Kerr modes with pair hopping on a pentagon

The a are boson annihilation operators, with no limit on the numbers n = a†a. Enclose the lowest eigenvalue E₀ of
  (a) H = −8a₁†a₁ − 8a₂†a₂ − 8a₃†a₃ − 8a₄†a₄ − 8a₅†a₅ + 5a₁†²a₁² + 5a₂†²a₂² + 5a₃†²a₃² + 5a₄†²a₄² + 5a₅†²a₅² − (4a₁² + 4a₂² + 4a₃² + 4a₄² + 4a₅² + a₂†²a₁² + a₅†²a₁² + a₃†²a₂² + a₄†²a₃² + a₅†²a₄² + h.c.)
  (b) H = −4a₁†a₁ − 4a₂†a₂ − 4a₃†a₃ − 4a₄†a₄ − 4a₅†a₅ + 3a₁†²a₁² + 3a₂†²a₂² + 3a₃†²a₃² + 3a₄†²a₄² + 3a₅†²a₅² − (8a₁² + 8a₂² + 8a₃² + 8a₄² + 8a₅² + a₂†²a₁² + a₅†²a₁² + a₃†²a₂² + a₄†²a₃² + a₅†²a₄² + h.c.)
  (c) H = −4a₁†a₁ − 4a₂†a₂ − 4a₃†a₃ − 4a₄†a₄ − 4a₅†a₅ + 4a₁†²a₁² + 4a₂†²a₂² + 4a₃†²a₃² + 4a₄†²a₄² + 4a₅†²a₅² − (12a₁² + 12a₂² + 12a₃² + 12a₄² + 12a₅² + a₂†²a₁² + a₅†²a₁² + a₃†²a₂² + a₄†²a₃² + a₅†²a₄² + h.c.)

(a) With |A|² = A†A, put each term that changes the n's into a square:
  |a₁² − a₂²|² = a₁†²a₁² + a₂†²a₂² − (a₂†²a₁² + h.c.)
  |a₁² − a₅²|² = a₁†²a₁² + a₅†²a₅² − (a₅†²a₁² + h.c.)
  |a₂² − a₃²|² = a₂†²a₂² + a₃†²a₃² − (a₃†²a₂² + h.c.)
  |a₃² − a₄²|² = a₃†²a₃² + a₄†²a₄² − (a₄†²a₃² + h.c.)
  |a₄² − a₅²|² = a₄†²a₄² + a₅†²a₅² − (a₅†²a₄² + h.c.)
  (2/5)|−5 + 2a₁²|² = 10 + (8/5)a₁†²a₁² − (4a₁² + h.c.)
  (2/5)|−5 + 2a₂²|² = 10 + (8/5)a₂†²a₂² − (4a₂² + h.c.)
  (2/5)|−5 + 2a₃²|² = 10 + (8/5)a₃†²a₃² − (4a₃² + h.c.)
  (2/5)|−5 + 2a₄²|² = 10 + (8/5)a₄†²a₄² − (4a₄² + h.c.)
  (2/5)|−5 + 2a₅²|² = 10 + (8/5)a₅†²a₅² − (4a₅² + h.c.)
Since a†²a² = n(n − 1), what is left is −50 and a function of each whole number n:
  (7/5)n₁(n₁ − 1) − 8n₁ ≥ −78/5, at n₁ = 3
  (7/5)n₂(n₂ − 1) − 8n₂ ≥ −78/5, at n₂ = 3
  (7/5)n₃(n₃ − 1) − 8n₃ ≥ −78/5, at n₃ = 3
  (7/5)n₄(n₄ − 1) − 8n₄ ≥ −78/5, at n₄ = 3
  (7/5)n₅(n₅ − 1) − 8n₅ ≥ −78/5, at n₅ = 3
The squares are nonnegative, so adding all this gives E₀ ≥ −128.

For an upper bound, take coherent states with α = (1.6, 1.6, 1.6, 1.6, 1.6), which replace each a and a† by its α. Then ⟨H⟩ = −8·2.56 − 8·2.56 − 8·2.56 − 8·2.56 − 8·2.56 + 5·6.5536 + 5·6.5536 + 5·6.5536 + 5·6.5536 + 5·6.5536 − 8·2.56 − 8·2.56 − 8·2.56 − 8·2.56 − 8·2.56 − 2·6.5536 − 2·6.5536 − 2·6.5536 − 2·6.5536 − 2·6.5536 = −106.496.

Hence −128 ≤ E₀ ≤ −106.496, a gap of 20% of the trial energy's depth below the vacuum (at 0).

(b) Take
  |a₁² − a₂²|² = a₁†²a₁² + a₂†²a₂² − (a₂†²a₁² + h.c.)
  |a₁² − a₅²|² = a₁†²a₁² + a₅†²a₅² − (a₅†²a₁² + h.c.)
  |a₂² − a₃²|² = a₂†²a₂² + a₃†²a₃² − (a₃†²a₂² + h.c.)
  |a₃² − a₄²|² = a₃†²a₃² + a₄†²a₄² − (a₄†²a₃² + h.c.)
  |a₄² − a₅²|² = a₄†²a₄² + a₅†²a₅² − (a₅†²a₄² + h.c.)
  (4/5)|−10 + a₁²|² = 80 + (4/5)a₁†²a₁² − (8a₁² + h.c.)
  (4/5)|−10 + a₂²|² = 80 + (4/5)a₂†²a₂² − (8a₂² + h.c.)
  (4/5)|−10 + a₃²|² = 80 + (4/5)a₃†²a₃² − (8a₃² + h.c.)
  (4/5)|−10 + a₄²|² = 80 + (4/5)a₄†²a₄² − (8a₄² + h.c.)
  (4/5)|−10 + a₅²|² = 80 + (4/5)a₅†²a₅² − (8a₅² + h.c.)
What is left is −400 and
  (1/5)n₁(n₁ − 1) − 4n₁ ≥ −22, at n₁ = 10
  (1/5)n₂(n₂ − 1) − 4n₂ ≥ −22, at n₂ = 10
  (1/5)n₃(n₃ − 1) − 4n₃ ≥ −22, at n₃ = 10
  (1/5)n₄(n₄ − 1) − 4n₄ ≥ −22, at n₄ = 10
  (1/5)n₅(n₅ − 1) − 4n₅ ≥ −22, at n₅ = 10
So E₀ ≥ −510.

For an upper bound, take coherent states with α = (3, 3, 3, 3, 3). Then ⟨H⟩ = −4·9 − 4·9 − 4·9 − 4·9 − 4·9 + 3·81 + 3·81 + 3·81 + 3·81 + 3·81 − 16·9 − 16·9 − 16·9 − 16·9 − 16·9 − 2·81 − 2·81 − 2·81 − 2·81 − 2·81 = −495.

Hence −510 ≤ E₀ ≤ −495, a gap of 3.0% of the trial energy's depth below the vacuum (at 0).

(c) Take
  |a₁² − a₂²|² = a₁†²a₁² + a₂†²a₂² − (a₂†²a₁² + h.c.)
  |a₁² − a₅²|² = a₁†²a₁² + a₅†²a₅² − (a₅†²a₁² + h.c.)
  |a₂² − a₃²|² = a₂†²a₂² + a₃†²a₃² − (a₃†²a₂² + h.c.)
  |a₃² − a₄²|² = a₃†²a₃² + a₄†²a₄² − (a₄†²a₃² + h.c.)
  |a₄² − a₅²|² = a₄†²a₄² + a₅†²a₅² − (a₅†²a₄² + h.c.)
  (12/7)|−7 + a₁²|² = 84 + (12/7)a₁†²a₁² − (12a₁² + h.c.)
  (12/7)|−7 + a₂²|² = 84 + (12/7)a₂†²a₂² − (12a₂² + h.c.)
  (12/7)|−7 + a₃²|² = 84 + (12/7)a₃†²a₃² − (12a₃² + h.c.)
  (12/7)|−7 + a₄²|² = 84 + (12/7)a₄†²a₄² − (12a₄² + h.c.)
  (12/7)|−7 + a₅²|² = 84 + (12/7)a₅†²a₅² − (12a₅² + h.c.)
What is left is −420 and
  (2/7)n₁(n₁ − 1) − 4n₁ ≥ −16, at n₁ = 7
  (2/7)n₂(n₂ − 1) − 4n₂ ≥ −16, at n₂ = 7
  (2/7)n₃(n₃ − 1) − 4n₃ ≥ −16, at n₃ = 7
  (2/7)n₄(n₄ − 1) − 4n₄ ≥ −16, at n₄ = 7
  (2/7)n₅(n₅ − 1) − 4n₅ ≥ −16, at n₅ = 7
So E₀ ≥ −500.

For an upper bound, take coherent states with α = (2.5, 2.5, 2.5, 2.5, 2.5). Then ⟨H⟩ = −4·6.25 − 4·6.25 − 4·6.25 − 4·6.25 − 4·6.25 + 4·39.0625 + 4·39.0625 + 4·39.0625 + 4·39.0625 + 4·39.0625 − 24·6.25 − 24·6.25 − 24·6.25 − 24·6.25 − 24·6.25 − 2·39.0625 − 2·39.0625 − 2·39.0625 − 2·39.0625 − 2·39.0625 = −484.375.

Hence −500 ≤ E₀ ≤ −484.375, a gap of 3.2% of the trial energy's depth below the vacuum (at 0).